Choosing moments to bound the energy of a C₁₁H₁₁ radical with one hexagon in the Pariser–Parr–Pople model

The molecule is C₁₁H₁₁, with the SMILES [CH2]C(=C)C1=CC=CC(=C)C1=C. Its 11 carbons, numbered in that order, have one π orbital each, and the 11 bonds are 1–2–3, 4–5–6–7–8–9, 10–11, 2–4, 4–10 and 8–10. The Hamiltonian is H = −t Σ hᵢⱼ + U Σ nᵢ↑nᵢ↓ + Σ Vᵢⱼ(nᵢ − 1)(nⱼ − 1), where hᵢⱼ = Σσ (c†ᵢσ cⱼσ + h.c.) hops along a bond. Here t = 2.4 eV and U = 11.13 eV. The geometry is idealized as flat, with bonds of 1.4 Å, regular rings, radial bonds from the rings and 120° angles in the chains; 1–2–4–5 is trans. The last sum has each pair of atoms once. At r Å apart, Vᵢⱼ is the Mataga–Nishimoto form U/(1 + Ur/14.4) rounded to 0.01 eV, which at the shortest distances gives 5.35 eV at 1.40 Å, 3.87 eV at 2.425 Å and 3.52 eV at 2.80 Å.

E₀ is the lowest energy of this finite lattice model with 11 π electrons. Which of eight families of constraints raise a lower bound on it most cheaply?

Bounds are rounded outwards (lower ones down, upper ones up). Unless stated otherwise, gaps and percentages come from the printed numbers.

The Hückel levels are ±5.564, ±4.082, ±3.087, ±2.400, ±0.669 and 0 eV, so 11 free electrons leave an open shell, with one in the orbital at 0 eV, at a total of −31.60 eV. With the interaction, the best determinant found gives E₀ ≤ −17.309 eV, and a Lanczos vector of spin 1/2 over 213,444 determinants gives E₀ ≤ −19.173 eV. Their difference, 1.864 eV, serves as the correlation energy.

A ground state chosen with total Sᶻ = ½ makes the matrix ⟨A†B⟩ positive semidefinite for A, B in any list of operators, and has ⟨A†(Σnᵢ − 11)⟩ = ⟨A†(Sᶻ − ½)⟩ = 0, so the least ⟨H⟩ under these conditions is a lower bound. The first list has 1, cᵢσ, nᵢ, nᵢ↑nᵢ↓, cᵢ↑cᵢ↓, the spins Sᵢ and their adjoints. Averaging over particle–hole conjugation leaves 462 unknown moments, and the bound is −31.605 eV, which up to rounding is no better than dropping the interaction. No state has the optimal moments found. They make atom 2 empty, single and double with probabilities p₀ = 0.000, p₁ = 1.000 and p₂ = 0.000, for which Cauchy–Schwarz limits √(⟨h₁₂⟩² + ⟨h₂₃⟩² + ⟨h₂₄⟩²) to √(8p₁)(√p₀ + √p₂) = 0.00, yet they have √(1.305² + 1.305² + 0.745²) = 1.99.

At atom 2 the equations of motion are
  [c₂↑, H] = −2.4c₁↑ − 2.4c₃↑ − 2.4c₄↑ + 11.13n₂↓c₂↑ + φc₂↑,
  [n₂↓c₂↑, H] = 11.13n₂↓c₂↑ + φn₂↓c₂↑ − 2.4(n₂↓c₁↑ − S⁻₂c₁↓ + c†₁↓c₂↑c₂↓) − 2.4(n₂↓c₃↑ − S⁻₂c₃↓ + c†₃↓c₂↑c₂↓) − 2.4(n₂↓c₄↑ − S⁻₂c₄↓ + c†₄↓c₂↑c₂↓),
where φ = 5.35(n₁ − 1) + 5.35(n₃ − 1) + 5.35(n₄ − 1) + 3.87(n₅ − 1) + … is the potential of the other atoms.
They suggest some of these eight candidates, each taken together with adjoints, spin-rotated images and i ↔ j:
- Hubbard operators: nᵢ↓cᵢ↑ on the 11 atoms
- bond hops: c†ᵢσ cⱼσ′ on the 11 bonds
- spin-dressed electrons: Sᶻᵢcⱼ↑ + S⁻ᵢcⱼ↓ on the 11 bonds
- charge-dressed electrons: nᵢcⱼ↑ on the 11 bonds
- pair-dressed holes: c†ⱼ↓cᵢ↑cᵢ↓ on the 11 bonds
- spin-3/2 operators: S⁺ᵢcⱼ↓ on the 11 bonds
- assisted hops: Σσ (nᵢ,−σ − ½)c†ᵢσ cⱼσ on the 11 bonds
- two-site density matrices: ρ ⪰ 0 on the 11 bonds

Each round tries every candidate left. The table gives the share of the remaining gap that it closes, and in brackets the moments that it adds. Of those that close at least 2% and a third of the round's largest share, the best per added moment is kept. A row ends when its family is kept. We stop after five rounds. Figures for sets whose bounds aren't printed use unrounded values.

candidate | round 1 | round 2 | round 3 | round 4 | round 5
Hubbard operators | 73% (165) | 61% (132)
bond hops | 82% (718) | 73% (696) | 44% (696) | 26% (651)
spin-dressed electrons | 0% (466) | 37% (433) | 37% (631) | 36% (966) | 50% (891)
charge-dressed electrons | 52% (436) | 30% (403) | 38% (601)
pair-dressed holes | 41% (410) | 17% (388) | 6% (586) | 18% (906) | 16% (891)
spin-3/2 operators | 0% (686) | 6% (653) | 1% (851) | 1% (1186) | 1% (1096)
assisted hops | 39% (641) | 23% (608) | 9% (608) | 0.2% (548) | 18% (898)
two-site density matrices | 33% (33)

round | added | moments | largest block | seconds for the kept set | E₀ ≥ | gap/correlation energy
1 | two-site density matrices | 495 | 22 | 1.3 | −27.454 | 444%
2 | Hubbard operators | 627 | 22 | 1.3 | −22.391 | 173%
3 | charge-dressed electrons | 1228 | 44 | 3.1 | −21.182 | 108%
4 | bond hops | 1879 | 44 | 9.1 | −20.655 | 80%
5 | spin-dressed electrons | 2770 | 66 | 25 | −19.920 | 40%

The spin-dressed electrons work together with the two-site density matrices: they raise the bound by under 0.001 eV in round 1, but by 3.076 eV in round 2. Once the Hubbard operators are in, the gain from bond hops falls from 6.066 eV to 1.416 eV. Leaving one family out of the final set multiplies its gap by 1.03 (two-site density matrices), 1.57 (Hubbard operators), 1.28 (charge-dressed electrons), 1.72 (bond hops) and 1.98 (spin-dressed electrons).

Here are some uncertified moments of the optima found, beside the trial state's. Spin correlations are left out where the energy needn't fix them yet.

moment | round 1 | round 2 | round 5 | trial state
⟨n₁↑n₁↓⟩ | 0.060 | 0.073 | 0.084 | 0.088
⟨n₂↑n₂↓⟩ | 0.072 | 0.169 | 0.165 | 0.168
⟨n₃↑n₃↓⟩ | 0.068 | 0.072 | 0.083 | 0.088
⟨n₄↑n₄↓⟩ | 0.051 | 0.161 | 0.161 | 0.165
⟨n₅↑n₅↓⟩ | 0.062 | 0.149 | 0.145 | 0.154
⟨n₆↑n₆↓⟩ | 0.062 | 0.149 | 0.147 | 0.155
⟨n₇↑n₇↓⟩ | 0.062 | 0.144 | 0.141 | 0.149
⟨h₁₂⟩ | 1.136 | 1.190 | 1.135 | 1.158
⟨h₂₃⟩ | 1.225 | 1.184 | 1.132 | 1.158
⟨h₂₄⟩ | 1.016 | 0.795 | 0.768 | 0.666
⟨h₄₅⟩ | 1.185 | 1.202 | 1.207 | 1.294
⟨h₄,₁₀⟩ | 1.044 | 0.948 | 0.897 | 0.818
⟨h₅₆⟩ | 1.315 | 1.175 | 1.088 | 0.999
⟨h₆₇⟩ | 1.306 | 1.277 | 1.283 | 1.365
⟨S₁·S₂⟩ | – | – | −0.293 | −0.293
⟨S₂·S₃⟩ | – | – | −0.293 | −0.293
⟨S₂·S₄⟩ | – | – | −0.126 | −0.085
⟨S₄·S₅⟩ | – | – | −0.300 | −0.316
⟨S₄·S₁₀⟩ | – | – | −0.159 | −0.127
⟨S₅·S₆⟩ | – | – | −0.247 | −0.195

With the multipliers checked in interval arithmetic, the families kept give −19.920 ≤ E₀ ≤ −19.173 eV. For the plain Hubbard model on the same graph, in units of t, here is the bracket with the first list and Hubbard operators, and the share of it that one more family closes.

model | Hubbard, U = 1t | Hubbard, U = 2t | Hubbard, U = 4t
E₀ ≤ | −10.776 | −8.831 | −6.095
E₀ ≥ | −10.990 | −9.371 | −7.078
bond hops | 0.3% | 2% | 3%
spin-dressed electrons | 59% | 59% | 56%
charge-dressed electrons | 19% | 17% | 18%
pair-dressed holes | 12% | 8% | 6%
spin-3/2 operators | 1% | 0.4% | 0.4%
assisted hops | 0% | 0% | 0%
two-site density matrices | 1% | <0.1% | 0%